Barta bounds for the 6fπ level of AlHe¹⁴⁺ at R = 0.6

An electron in ℝ³ has H = −½Δ − 13/r_A − 2/r_B in atomic units, with A and B fixed 0.6 apart. With ξ = (r_A+r_B)/0.6 and η = (r_B−r_A)/0.6, 6fπ is ρe^(iφ)f(ξ)g(η), in cylindrical ρ and φ, where f has 2 nodes and g has 2 nodes. We enclose its energy E without any integral.

Bounds are rounded outwards (lower ones down, upper ones up). Gaps come from the printed bounds.

For E = −(50/9)p², 2r_Ar_B(H−E) acts on fg as the sum of
X = −(ξ²−1)∂² − 4ξ∂ + p²(ξ²−1) − 9ξ and Y = −(1−η²)∂² + 4η∂ + p²(1−η²) − 6.6η.
X's third eigenvalue α and Y's third β grow with p and cancel at 6fπ, so α + β ≥ 0 at some p proves E ≥ −(50/9)p². Barta's inequality, applied between the nodes, keeps them within the ranges of Xf/f and Yg/g for trial functions with the right numbers of nodes. These ratios have poles unless Xf and Yg vanish at the nodes.

From below, take p = 0.7554, t = (ξ−1)/(ξ+1) in [0,1), and f = (ξ+1)^(3.9572) e^(−0.7554ξ)h(t). Then Xf/f has the term (1.5108×5.9572 − 9)ξ ≥ 0.00013776, and the rest is −13.8929 − 19.6166t − [t(1−t)²h″ + (2 + 2.8928t − 7.9144t²)h′]/h. Put h = (t−0.59453)(t−0.77397)exp(∫v dt) with v ≈ 1.1178 − 0.4429t, which makes Xf vanish at 0.59453 and 0.77397. That makes the rest
−10.1805 − 2.8684t + 5.9294t² − 4.7165t³ + 1.3823t⁴ − 0.1961t⁵,
whose turning and end values are −10.1805 at t = 0, −10.6483 at 0.42, −10.5934 at 0.80 and −10.6499 at 1. Adding the ξ term's 0.00013776, α ≥ −10.650.
Put g = (η+0.1918)(η−0.624)exp(∫v dη) with v = ℓ + (η+0.1918)(η−0.624)(0.002), where ℓ ≈ 0.8253 − 0.0117η has the least degree that makes Yg vanish at −0.1918 and 0.624. Then Yg/g = 0.5706 − 6.6η − 0.5706η² − (1−η²)(0.6682 − 0.0167η + 0.0035η² − (5×10⁻⁵)η³ + (4×10⁻⁶)η⁴) + 4η(0.8251 − 0.0125η + 0.002η²) − (−10.7519 − 3.2831η + 0.0484η² − 0.008η³), the last bracket coming from differentiating the factor (η+0.1918)(η−0.624). That is
10.6543 + (5×10⁻⁵)η − 0.0044η² − 0.0006η³ + 0.0035η⁴ − (5×10⁻⁵)η⁵ + (4×10⁻⁶)η⁶,
whose turning and end values are 10.6539 at η = −1, 10.6531 at −0.73, 10.6543 at 0.01, 10.6525 at 0.88 and 10.6527 at 1. So β ≥ 10.652, α + β ≥ 0.002, and E ≥ −(50/9)(0.7554)² ≥ −3.1702. Here and below, coefficients are shown rounded, but each step and value uses the exact ones.

From above, take p = 0.752, and f = (ξ+1)^(3.984) e^(−0.752ξ)h(t). Then Xf/f has the term (1.504×5.984 − 9)ξ ≤ −0.000064, and the rest is −13.9599 − 19.8563t − [t(1−t)²h″ + (2 + 2.96t − 7.968t²)h′]/h. Put h = (t−0.5983)(t−0.7757)exp(∫v dt) with v ≈ 1.3205 − 0.7380t, which makes Xf vanish at 0.5983 and 0.7757. That makes the rest
−10.6798 − 2.1108t + 7.5085t² − 8.3772t³ + 3.0386t⁴ − 0.5447t⁵,
whose turning and end values are −10.6798 at t = 0, −10.8640 at 0.20, −10.6995 at 0.63 and −11.1654 at 1. Adding the ξ term's −0.000064, α ≤ −10.679.
Put g = (η+0.192)(η−0.624)exp(∫v dη) with v = ℓ + (η+0.192)(η−0.624)(0.002), where ℓ ≈ 0.8248 − 0.0104η has the least degree that makes Yg vanish at −0.192 and 0.624. Then Yg/g = 0.5655 − 6.6η − 0.5655η² − (1−η²)(0.6687 − 0.0145η + 0.0034η² − (4×10⁻⁵)η³ + (4×10⁻⁶)η⁴) + 4η(0.8246 − 0.0112η + 0.002η²) − (−10.7470 − 3.2822η + 0.0433η² − 0.008η³)
= 10.6439 − 0.0050η + 0.0115η² + 0.0015η³ + 0.0034η⁴ − (4×10⁻⁵)η⁵ + (4×10⁻⁶)η⁶,
whose turning and end values are 10.6623 at η = −1, 10.6434 at 0.20 and 10.6553 at 1. So β ≤ 10.663, α + β ≤ −0.016, and E ≤ −(50/9)(0.752)² ≤ −3.141.

At p = 0.7554, α's floor −10.650 becomes −12.32 with the node 0.59453 at 0.58453, −17.36 with the node 0.59453 at 0.60453, −26.59 with the node 0.77397 at 0.76397 and −15.36 with the node 0.77397 at 0.78397. At p = 0.7554, β's floor 10.652 becomes 9.31 with the node −0.1918 at −0.2418, 8.39 with the node −0.1918 at −0.1418, 6.65 with the node 0.624 at 0.574, 8.05 with the node 0.624 at 0.674 and 10.648 without the coefficient 0.002. Without (ξ+1)^(3.9572), Xf/f would fall like −5.9784ξ and give no bound.

Tuning p, the nodes and the polynomials in the two exponents, of the listed degrees in t and η, gives these bounds on E. It starts from a fit to the finite-difference results below. The slack is how far the floors lie under α and β at the true p.
degrees | lower | upper | gap/(−E) | slack under α, β | time
2, 2 | −3.171 | −3.147 | 0.76% | 0.04, 0.004 | 60 ms
2, 3 | −3.170 | −3.148 | 0.70% | 0.04, 0.0003 | 70 ms
3, 4 | −3.1641 | −3.1602 | 0.12% | 0.004, 2×10⁻⁵ | 80 ms
3, 5 | −3.1641 | −3.1602 | 0.12% | 0.004, 2×10⁻⁶ | 80 ms
4, 6 | −3.16362 | −3.16318 | 0.014% | 0.001, <10⁻⁶ | 80 ms
5, 8 | −3.163447 | −3.163356 | 0.0029% | 0.0001, <10⁻⁶ | 0.1 s
6, 10 | −3.163432 | −3.163417 | 0.00047% | 4×10⁻⁵, <10⁻⁶ | 0.1 s

Finite differences, uncertified, give E ≈ −3.16343 and α = −β ≈ −10.65, with f vanishing at t ≈ 0.595 and 0.774 and g vanishing at η ≈ −0.192 and 0.624.